Delsarte–Yudin bounds for 28 axes on ℝP³ with the Hertzian repulsion max(0, 1 − r/0.8)^(5/2)

N = 28 undirected axes in ℝ⁴ act as classical particles. Two at an angle θ have the distance r = sin θ. (As unit quaternions they are orientations of a rigid body, and θ is half the rotation angle.) The energy E sums max(0, 1 − r/0.8)^(5/2) over all 378 pairs, and E₀ is its minimum. Particles may coincide.

Bounds are rounded outwards (lower ones down, upper ones up). Gaps and the slack on the trial come from the printed bounds.

Write max(0, 1 − r/0.8)^(5/2) as f(t), with t = cos²θ. The zonal polynomials of ℝP³ are P₁ = (4t − 1)/3, P₂ = (16t² − 12t + 1)/5, P₃ = (64t³ − 80t² + 24t − 1)/7, P₄ = (256t⁴ − 448t³ + 240t² − 40t + 1)/9, P₅ = (1024t⁵ − 2304t⁴ + 1792t³ − 560t² + 60t − 1)/11, … By the addition theorem, each structure factor S_k = 1 + (1/14) Σ_pairs P_k(t) is a sum of squares. For h = Σ c_k P_k,
E = 392 c₀ − 14 h(1) + Σ_pairs (f − h) + 14 Σ_(k≥1) c_k S_k,
so E₀ ≥ 392 c₀ − 14 h(1) if h ≤ f and c₁, c₂, … ≥ 0. Numerically f = 0.0165 + 0.116 P₁ + 0.193 P₂ + 0.174 P₃ + 0.106 P₄ + 0.0617 P₅ + 0.0475 P₆ + 0.0376 P₇ + 0.0268 P₈ + … No coefficient with 1 ≤ k ≤ 20 is below −10⁻⁵.

Linear programs find h, and interval arithmetic proves h ≤ f. The dual optimum (uncertified) gives a particle w partners at each contact point t, and its first negative S_k shows the least degree worth trying next. Up to degree 1 nothing beats h = 0 noticeably.
degree | t (w) with w ≥ 0.01 | f(t) | lower bound | next S_k ≤ −0.002 (k ≤ 20) | seconds
2 | 0 (12.6), 0.417 (14.4) | 0, 0.0004 | 0.088 | S₃ = −1.3 | 0.05
3 | 0.057 (16.6), 0.484 (10.4) | 0, 0.003 | 0.489 | S₆ = −1.2 | 0.1
6 | 0 (5.1), 0.095 (12), 0.492 (9.9) | 0, 0, 0.004 | 0.546 | – | 0.1

The best of 300 descents has, numerically, 10 kinds of site, with t from 0 to 0.622. Its S_k start 0.011, 0.012, 0.010, 1.6, 2.0, 0.20, 0.75, 1.3. Its verified energy gives 0.546 ≤ E₀ ≤ 0.707. Relative to the upper bound, the gap is 88% at degree 2, 31% at 3 and 23% at 6.

A short certificate is exactly
h = 0.00721 + 0.0489 P₁ + 0.0685 P₂ + 0.0345 P₃ + 0.004 P₆,
with h ≤ f proved on 21 subintervals. It has h(1) = 0.16311 against f(1) = 1, so E₀ ≥ 0.542. Its slack on the trial is 0.165. From unrounded values, the S_k supply 21.7% of that, including S₁ (4.8%), S₂ (7.0%), S₃ (3.0%) and S₆ (6.9%). The table shares out the rest, assigning the trial's pairs to the nearest local minimum of f − h.
t | P₁, P₂, P₃, P₆ | f | h | pairs | share of slack
0 | −0.333, 0.2, −0.143, 0.077 | 0 | −0.00001 | 105 | 4.1%
0.095 | −0.207, 0.001, 0.088, −0.048 | 0 | −0.00001 | 132 | 15.3%
0.492 | 0.323, −0.206, −0.134, −0.084 | 0.00393 | 0.00392 | 141 | 58.9%

The same h gives E₀ ≥ 0.003605N² − 0.081555N for every N.
N | lower | upper
26 | 0.316 | 0.457
27 | 0.426 | 0.578
28 | 0.542 | 0.707
29 | 0.666 | 0.846
30 | 0.797 | 1.004